Stark shift of 1,3-dioxol-2-one at 3 kV/cm

Treat 1,3-dioxol-2-one (SMILES O=c1occo1) as a rigid rotor with principal axes a, b and c, ignoring nuclear spin. Its calculated dipole (B3LYP/def2-SVPD) is 4.69 D along the a axis. With no angular momentum about the field, a state is a function of the field's direction n = (x, y, z) in the frame (a, b, c). In GHz, with its rounded rotational constants, a coupling of 0.5034 per D·kV/cm and L = −i n×∇ on the unit sphere,

H = 9.4 L_x² + 4.18 L_y² + 2.89 L_z² − 7.08x.

Bound its lowest eigenvalue E, and how well 3 kV/cm orients the dipole. All claims are about this model, not about experiment.

Bounds, including derived ones and any figure marked "at least", are rounded outwards (lower ones down, upper ones up). Gaps and percentages come from the printed bounds.

The field term alone gives E ≥ −7.08. To use the kinetic energy, take Barta's bound E ≥ min Hψ/ψ with ψ = exp(k·n). The linear part of this local energy is (7.07k_x − 7.08)x, when k_y = k_z = 0, and the rest is −9.4(n×k)_x² − 4.18(n×k)_y² − 2.89(n×k)_z². Cancelling the linear part, with k ≈ (1, 0, 0), proves E ≥ −4.20. The better choice k = (0.7, 0, 0) has

Hψ/ψ ≈ −2.131x − 1.4161y² − 2.0482z².

Add 2.049(x² + y² + z² − 1), which is zero, and complete the squares:

2.049(x − 0.52)² + 0.6329y² + 0.0008z² − 2.6031.

Done in exact fractions, this gives E ≥ −2.604.

From above, k = (0.84, 0, 0) has |⟨n⟩| = coth 2|k| − 1/(2|k|) = 0.476732, with |k| = 0.840000, and energy (0.476732/0.840000)(3.535·0.84² − 7.08·0.84). Hence E ≤ −1.959.

For a convergent ladder, keep the spherical harmonics up to J, and within the rest replace the field term by its minimum, −7.08. That lowers H and leaves only shell J + 1 coupled; higher shells lie above 2.89(J + 2)(J + 3) − 7.08. At J = 0 the coupled levels solve E = −7.08²/[3(−0.010 − E)], the rest of shell 1 lies at 5.210 and 6.500, and the bound is the least of all these.

J | lower | Ritz (upper) | gap/|E| | time
0 | −4.1 | 0 | 208% | 7 ms
1 | −2.03 | −1.86 | 8.6% | 5 ms
2 | −1.9757 | −1.9739 | 0.091% | 5 ms
3 | −1.9753555 | −1.9753489 | 0.00033% | 6 ms
4 | −1.9753549 | −1.9753548 | 5.1×10⁻⁶% | 6 ms

So the exponentials miss E by 32% from below and 0.83% from above, and the ladder passes them at J = 1 and J = 2. Second-order perturbation theory, −(7.08²/7.07)/3 = −2.363, is too low by at least 0.38. Harmonic libration about the field, with quanta 6.397 and 7.693, gives half their sum less 7.08, or −0.035, too high by at least 1.9.

E is concave in the field, and its slope against the relative field is −7.08⟨cos⟩, for the angle between dipole and field. At 2.97 and 3.03 kV/cm it is at least −1.94134 and −2.00956, against at most −1.97535 midway. So (−1.94134 + 1.97535)/0.01 ≤ 7.08⟨cos⟩ ≤ (−1.97535 + 2.00956)/0.01, and for 1,3-dioxol-2-one ⟨cos⟩ lies in [0.4803, 0.4832]. The next eigenvalue of this H, 7.07 above E without a field, lies in [8.078268, 8.078270] by the last row's matrices, which is 10.0536 to 10.0537 above it.

Gaps and ratios use the printed bounds unless stated. Intermediate decimals and uncertified values are each rounded from full precision. The comparisons with E use the table's best bounds, which are tighter than the worked exponentials'.